Sharing the kinetic energy among the terms of the potential −4/r − 0.25/√r + r in four dimensions

In the continuum in four dimensions, H = −∇² + V(r) (ħ = 1, mass ½), with V(r) = −4/r − 0.25/√r + r. Bound the lowest level E for ℓ = 0, ℓ = 2 and ℓ = 4 by splitting H into three one-term problems. Errors, in brackets, are relative to the kinetic energy.

Bounds are rounded outwards (lower ones down, upper ones up), and the scaled levels ε are rounded down. Errors come from the printed numbers.

Give each term a share x of T = −∇². The lowest level of a sum is at least the sum of the lowest levels, which by scaling are 16ε/x for −4/r, 0.25^(4/3) ε/x^(1/3) for −0.25/√r and x^(1/3) ε for r. Each ε is the level for coefficients of unit size. It depends on λ, where the centrifugal term is (λ² − ¼)/r². For −1/r, ε = −1/(1 + 2λ)². Validated node counts bound ε from below in the other cases. The best shares make ⟨T⟩ equal in the pieces' own ground states. Next, λ²/r² can have its own shares y, so that a piece's kinetic part is proportional to x(−d²/dr² − 1/(4r²)) + yλ²/r², and its own λ is λ√(y/x). The best y make the pieces agree on ⟨1/r²⟩ too. Moments are uncertified, as is a piece's slack, which is its energy in the true state minus its lowest level. Errors are measured from the middle of the true level's interval.

For ℓ = 0, λ = 1, and the true level has −0.74657 < E < −0.74656, ⟨T⟩ ≈ 2.89 and ⟨1/r²⟩ ≈ 1.84. With ε = −1/9, −0.34284 and 2.87209, equal shares give −5.333 − 0.078 + 1.991, or E ≥ −3.42 (93%), and ⟨T⟩ ≈ 16.0, 0.0779 and 1.99. Shares 0.7858, 0.0222 and 0.192 give −2.2624 − 0.1921 + 1.6569, or E ≥ −0.798 (1.8%), with ⟨T⟩ ≈ 2.88, 2.88 and 2.88, and ⟨1/r²⟩ ≈ 1.92, 1.78 and 1.53. With both kinds of share:
term | x | y | own λ | ε | level | ⟨1/r²⟩ | share of slack
−4/r | 0.665 | 0.8504 | 1.1308 | −0.0939979 | −2.2616 | 1.84 | 35%
−0.25/√r | 0.025 | 0.0206 | 0.90774 | −0.356476 | −0.1920 | 1.84 | under 1%
r | 0.31 | 0.129 | 0.64508 | 2.49867 | 1.6911 | 1.84 | 65%
This sums to E ≥ −0.763 (0.57%), so y removes 68% of the error. The radial function exp(−½r/b) has ⟨H⟩ ≈ 0.25/b² − 1.33333/b − 0.138473/√b + 4b. At b = 0.292 that is 2.9321 − 4.5662 − 0.2563 + 1.1680, so E ≤ −0.722 (0.85%). The radial function exp(−½(r/b)^1.2) has ⟨H⟩ ≈ 0.51991/b² − 1.913988/b − 0.166885/√b + 2.67301b. At b = 0.424 that is 2.89199 − 4.51412 − 0.25629 + 1.13336, so E ≤ −0.7450 (0.054%).

For ℓ = 2, λ = 3, and the true level has 2.977646 < E < 2.977647, ⟨T⟩ ≈ 2.19 and ⟨1/r²⟩ ≈ 0.195. With ε = −1/49, −0.200595 and 4.65816, equal shares give −0.980 − 0.046 + 3.230, or E ≥ 2.20 (36%), and ⟨T⟩ ≈ 2.94, 0.0456 and 3.23. Shares 0.386, 0.0182 and 0.5958 give −0.8459 − 0.1201 + 3.9197, or E ≥ 2.953 (1.1%), with ⟨T⟩ ≈ 2.19, 2.20 and 2.19, and ⟨1/r²⟩ ≈ 0.209, 0.203 and 0.189. With both kinds of share:
term | x | y | own λ | ε | level | ⟨1/r²⟩
−4/r | 0.2 | 0.427 | 4.3835 | −0.0104829 | −0.83863 | 0.196
−0.25/√r | 0.014 | 0.0193 | 3.5224 | −0.183342 | −0.11980 | 0.196
r | 0.786 | 0.5537 | 2.5180 | 4.26323 | 3.93441 | 0.195
This sums to E ≥ 2.9759 (0.080%), so y removes 93% of the error. The radial function r² exp(−½(r/b)^1.5) has ⟨H⟩ ≈ 1.6820772/b² − 1.466413/b − 0.149518/√b + 2.990359b. At b = 0.877 that is 2.186990 − 1.672079 − 0.159659 + 2.622545, so E ≤ 2.97780 (0.0070%).

For ℓ = 4, λ = 5, and the true level has 4.9415080 < E < 4.9415081, ⟨T⟩ ≈ 2.47 and ⟨1/r²⟩ ≈ 0.0852. With ε = −1/121, −0.149577 and 6.14867, equal shares give −0.397 − 0.034 + 4.263, or E ≥ 3.83 (45%), and ⟨T⟩ ≈ 1.19, 0.0340 and 4.26. Shares 0.231, 0.0134 and 0.7556 give −0.5724 − 0.0992 + 5.6003, or E ≥ 4.928 (0.55%), with ⟨T⟩ ≈ 2.48, 2.47 and 2.47, and ⟨1/r²⟩ ≈ 0.0901, 0.0879 and 0.0842. With both kinds of share:
term | x | y | own λ | ε | level | ⟨1/r²⟩
−4/r | 0.1 | 0.25 | 7.9057 | −0.00353829 | −0.566126 | 0.0852
−0.25/√r | 0.0085 | 0.0141 | 6.4398 | −0.128463 | −0.099135 | 0.0856
r | 0.8915 | 0.7359 | 4.5427 | 5.82512 | 5.606330 | 0.0852
This sums to E ≥ 4.94106 (0.018%), so y removes 97% of the error. The radial function r⁴ exp(−½(r/b)^1.6) has ⟨H⟩ ≈ 2.8649061/b² − 1.2193167/b − 0.1370257/√b + 3.4687237b. At b = 1.08 that is 2.4561952 − 1.1289969 − 0.1318530 + 3.7462216, so E ≤ 4.941567 (0.0024%).